Young-diagram inequalities for the SU(3) chain of linked three-pointed stars

For each n ∈ ℤ, the sites aₙ, bₙ, cₙ and dₙ have three states (colours), P swaps two sites, and

H = Σₙ [P(aₙ, bₙ) + P(bₙ, cₙ) + P(bₙ, dₙ) + 2 P(dₙ, aₙ₊₁)].

Bound the ground-state energy per cell, e, in exact rationals.

Bounds and percentage ranges are rounded outwards (lower ends down, upper ends up), but values after ≈ are rounded to the nearest. The gap and percentages come from the printed bounds.

Averaged over n, let x = ⟨P(aₙ, bₙ) + P(bₙ, dₙ)⟩/2, y = ⟨P(bₙ, cₙ)⟩ and z = ⟨P(dₙ, aₙ₊₁)⟩, so that e = 2x + y + 2z. A block here is two groups of sites, with one coupling inside each and one between them. The sum P(A) of all swaps in a group equals Σ(column − row) over the boxes of its Young diagram, which has at most three rows and is written by row lengths. The swaps across are P(A; B) = P(A ∪ B) − P(A) − P(B), and α⊗β → γ gives the diagrams of A, B and A ∪ B. A block's lowest level, averaged over its images under the lattice's symmetries, is a linear inequality on the means, and a linear program combines these.

Single bonds give x ≥ −1, y ≥ −1 and z ≥ −1, so e ≥ −2 − 1 − 2 = −5. Such blocks of three gain nothing in x, y and z alone.

Blocks of four sites:
- P(a₁, c₁, d₁; b₁) is least for [21]⊗[1] → [211], at −2 − 0 = −2, so 2x + y ≥ −2 (the last optimum had −3).
Then e = (2x + y) + 2z ≥ −2 − 2 = −4. An optimal point is x = −1, y = 0, z = −1. Such blocks of five or six gain nothing in x, y and z alone.

Bring in the uncoupled p = ⟨P(aₙ, cₙ) + P(cₙ, dₙ)⟩/2, q = ⟨P(bₙ, aₙ₊₁) + P(dₙ, bₙ₊₁)⟩/2 and r = ⟨P(aₙ, dₙ)⟩, which must cancel in the end:
- 2P(a₁, c₁, a₂; b₁, d₁) + P(b₁, d₁) is least for [21]⊗[2] → [221], at 2(−2 − 0 − 1) + 1 = −5, tied with [3]⊗[11] → [311], so 3x + 2y + 2z + 2p + 2q + 2r ≥ −5.
- 3P(a₁, c₁, d₁; b₁) − P(a₁, c₁, d₁) is least for [21]⊗[1] → [211], at 3(−2 − 0) − 0 = −6, tied with [3]⊗[1] → [31], so 6x + 3y − 2p − r ≥ −6.
- 2P(d₁, b₂; a₂) − P(d₁, b₂) is least for [11]⊗[1] → [111], at 2(−3 + 1) − (−1) = −3, tied with [2]⊗[1] → [21], so 2x + 2z − q ≥ −3.
- P(b₁, d₁; c₁, a₂) is least for [11]⊗[2] → [211], at −2 + 1 − 1 = −2, tied with [2]⊗[11] → [211] and [2]⊗[2] → [22], so y + z + p + q ≥ −2.
Then e = (2/23)(3x + 2y + 2z + 2p + 2q + 2r) + (4/23)(6x + 3y − 2p − r) + (8/23)(2x + 2z − q) + (3/23)y + (4/23)(y + z + p + q) + (22/23)z ≥ −10/23 − 24/23 − 24/23 − 3/23 − 8/23 − 22/23 = −91/23 ≈ −3.9565. An optimal point is x = −11/23, y = −1, z = −1, p = −1/23, q = 1/23, r = 5/23.

All two-group blocks of up to six among seven consecutive sites (ordered a₁, b₁, c₁, d₁, a₂, …), with 16 unknowns, give e ≥ −566/145 ≈ −3.9034 from 8 inequalities, a separate certificate that is not printed. The uncoupled p, q and r were picked with hindsight, by trying subsets of the means in this program's certificate.

From above, take products of antisymmetrized blocks. A swap is −1 inside one, and between blocks its mean is the chance of equal colours. Periods of 1, 2 and 3 cells were searched.
- Single sites, repeated every cell: give colour 1 to a₁, c₁, colour 2 to b₁ and colour 3 to d₁. Then x = 0, y = 0 and z = 0, so e ≤ 0.
- Pairs, repeated every cell: antisymmetrize b₁c₁ in colours {1, 2} and d₁a₂ in colours {1, 3}. Then x = 1/4, y = −1 and z = −1, so e ≤ −5/2 = −2.5.
- Up to three sites: nothing lower was found.

Numerically, weighted clusters of 9 sites certify e ≥ −3.442 (0.6 s for the best cluster tried), and a matrix-product state of bond dimension 32 certifies e ≤ −3.351 (2 s). The gap between the rational bounds −566/145 (from all two-group blocks) and −5/2 is 1.40, about 28% of the best upper bound's depth below the infinite-temperature energy of 5/3. By the numerical bounds, the rational lower bound's own error is 32 to 40% of that gap.

The matrix-product state has x = −0.37963, y = −0.77525, z = −0.90874, p = 0.17850, q = 0.05199 and r = 0.48850 (uncertified). Its excess over −91/23 is the sum of each inequality's slack times its multiplier:

inequality | slack | multiplier | product
3x + 2y + 2z + 2p + 2q + 2r ≥ −5 | 1.93111 | 2/23 | 0.1679
6x + 3y − 2p − r ≥ −6 | 0.55097 | 4/23 | 0.0958
2x + 2z − q ≥ −3 | 0.37127 | 8/23 | 0.1291
y ≥ −1 | 0.22475 | 3/23 | 0.0293
y + z + p + q ≥ −2 | 0.54650 | 4/23 | 0.0950
z ≥ −1 | 0.09126 | 22/23 | 0.0873

These products, from the rounded means, add up to 0.6044.